The curvature of the energy in N for hard-core bosons on a hexagon

The bonds ⟨ij⟩ are 1–2, 1–6, 2–3, 3–4, 4–5, 5–6. N bosons, at most one to a site, have H = Σ [V nᵢnⱼ − t(bᵢ†bⱼ + bⱼ†bᵢ)]. With E(N) the lowest eigenvalue, is G = E(N + 1) + E(N − 1) − 2E(N) positive?
  (a) N = 2; t = 3; V = −2
  (b) N = 2; t = 3; V = 2
  (c) N = 2; t = 3; V = 4

Bounds are rounded outwards (lower ones down, upper ones up). Percentages come from the rounded numbers as printed.

(a) Take N = 1. No off-diagonal element is positive, so by Perron–Frobenius some ground state is nonnegative and has every symmetry. Up to the site permutations (1 2 3 4 5 6) and (1 3)(4 6), the amplitudes (with their weights) are ψ₁ on 100000 (6). The weight w counts the configurations that share an amplitude. H is symmetric for the squared norm Σ wψ², and ⟨H⟩ = Σ wψ(Hψ)/Σ wψ². On the amplitudes, H acts as
  (Hψ)₁ = −6ψ₁
So E(1) = −6.

Take N = 2. The amplitudes (with their weights) are ψ₁ on 110000 (6), ψ₂ on 101000 (6), ψ₃ on 100100 (3). Now
  (Hψ)₁ = −2ψ₁ − 6ψ₂
  (Hψ)₂ = −6ψ₁ − 6ψ₃
  (Hψ)₃ = −12ψ₂
For any positive ψ, the lowest level is a weighted average of the entry-by-entry ratios Hψ/ψ, as the overlap of ψ with that nonnegative ground state shows. So the least ratio is a lower bound (Barta), while ⟨H⟩ is an upper bound. ψ = (24, 35, 39) gives Hψ = (−258, −378, −420), with ratios of about −10.75, −10.8, −10.77. The least gives E(2) ≥ −54/5 = −10.8, and ⟨H⟩ = (−37152 − 79380 − 49140)/(3456 + 7350 + 4563) ≤ −10.7796.

Take N = 3. The amplitudes (with their weights) are ψ₁ on 111000 (6), ψ₂ on 110100 (12), ψ₃ on 101010 (2). Now
  (Hψ)₁ = −4ψ₁ − 6ψ₂
  (Hψ)₂ = −3ψ₁ − 8ψ₂ − 3ψ₃
  (Hψ)₃ = −18ψ₂
ψ = (8, 13, 17) gives Hψ = (−110, −179, −234), with ratios of about −13.75, −13.77, −13.76. The least gives E(3) ≥ −179/13 ≥ −13.7693, and ⟨H⟩ = (−5280 − 27924 − 7956)/(384 + 2028 + 578) = −4116/299 ≤ −13.7658.

Hence G ≥ −13.7693 − 6 − 2·(−10.7796) = 1.7899 and G ≤ −13.7658 − 6 − 2·(−10.8) = 1.8342, a range of 2.5% of the uncertified numerical value 1.793. So G > 0, and at any chemical potential μ strictly between −4.7796 and −2.9897, E − μN is lower at N = 2 than at 1 or 3.

(b) Take N = 1. Up to the site permutations (1 2 3 4 5 6) and (1 3)(4 6), the amplitudes (with their weights) are ψ₁ on 100000 (6). Now
  (Hψ)₁ = −6ψ₁
So E(1) = −6.

Take N = 2. The amplitudes (with their weights) are ψ₁ on 110000 (6), ψ₂ on 101000 (6), ψ₃ on 100100 (3). Now
  (Hψ)₁ = 2ψ₁ − 6ψ₂
  (Hψ)₂ = −6ψ₁ − 6ψ₃
  (Hψ)₃ = −12ψ₂
ψ = (8, 16, 19) gives Hψ = (−80, −162, −192), with ratios of about −10, −10.125, −10.11. The least gives E(2) ≥ −81/8 = −10.125, and ⟨H⟩ = (−3840 − 15552 − 10944)/(384 + 1536 + 1083) ≤ −10.1018.

Take N = 3. The amplitudes (with their weights) are ψ₁ on 111000 (6), ψ₂ on 110100 (12), ψ₃ on 101010 (2). Now
  (Hψ)₁ = 4ψ₁ − 6ψ₂
  (Hψ)₂ = −3ψ₁ − 4ψ₂ − 3ψ₃
  (Hψ)₃ = −18ψ₂
ψ = (8, 19, 33) gives Hψ = (−82, −199, −342), with ratios of about −10.25, −10.47, −10.36. The least gives E(3) ≥ −199/19 ≥ −10.4737, and ⟨H⟩ = (−3936 − 45372 − 22572)/(384 + 4332 + 2178) ≤ −10.4264.

Hence G ≥ −10.4737 − 6 − 2·(−10.1018) = 3.7299 and G ≤ −10.4264 − 6 − 2·(−10.125) = 3.8236, a range of 2.5% of the numerical value 3.777. So G > 0, and at any chemical potential μ strictly between −4.1018 and −0.3719, E − μN is lower at N = 2 than at 1 or 3.

(c) Take N = 1. Up to the site permutations (1 2 3 4 5 6) and (1 3)(4 6), the amplitudes (with their weights) are ψ₁ on 100000 (6). Now
  (Hψ)₁ = −6ψ₁
So E(1) = −6.

Take N = 2. The amplitudes (with their weights) are ψ₁ on 110000 (6), ψ₂ on 101000 (6), ψ₃ on 100100 (3). Now
  (Hψ)₁ = 4ψ₁ − 6ψ₂
  (Hψ)₂ = −6ψ₁ − 6ψ₃
  (Hψ)₃ = −12ψ₂
ψ = (10, 23, 28) gives Hψ = (−98, −228, −276), with ratios of about −9.8, −9.91, −9.86. The least gives E(2) ≥ −228/23 ≥ −9.9131, and ⟨H⟩ = (−5880 − 31464 − 23184)/(600 + 3174 + 2352) ≤ −9.8805.

Take N = 3. The amplitudes (with their weights) are ψ₁ on 111000 (6), ψ₂ on 110100 (12), ψ₃ on 101010 (2). Now
  (Hψ)₁ = 8ψ₁ − 6ψ₂
  (Hψ)₂ = −3ψ₁ − 2ψ₂ − 3ψ₃
  (Hψ)₃ = −18ψ₂
ψ = (6, 17, 34) gives Hψ = (−54, −154, −306), with ratios of about −9, −9.06, −9. The least gives E(3) ≥ −154/17 ≥ −9.0589, and ⟨H⟩ = (−1944 − 31416 − 20808)/(216 + 3468 + 2312) ≤ −9.0340.

Hence G ≥ −9.0589 − 6 − 2·(−9.8805) = 4.7021 and G ≤ −9.034 − 6 − 2·(−9.9131) = 4.7922, a range of 1.9% of the numerical value 4.727. So G > 0, and at any chemical potential μ strictly between −3.8805 and 0.8216, E − μN is lower at N = 2 than at 1 or 3.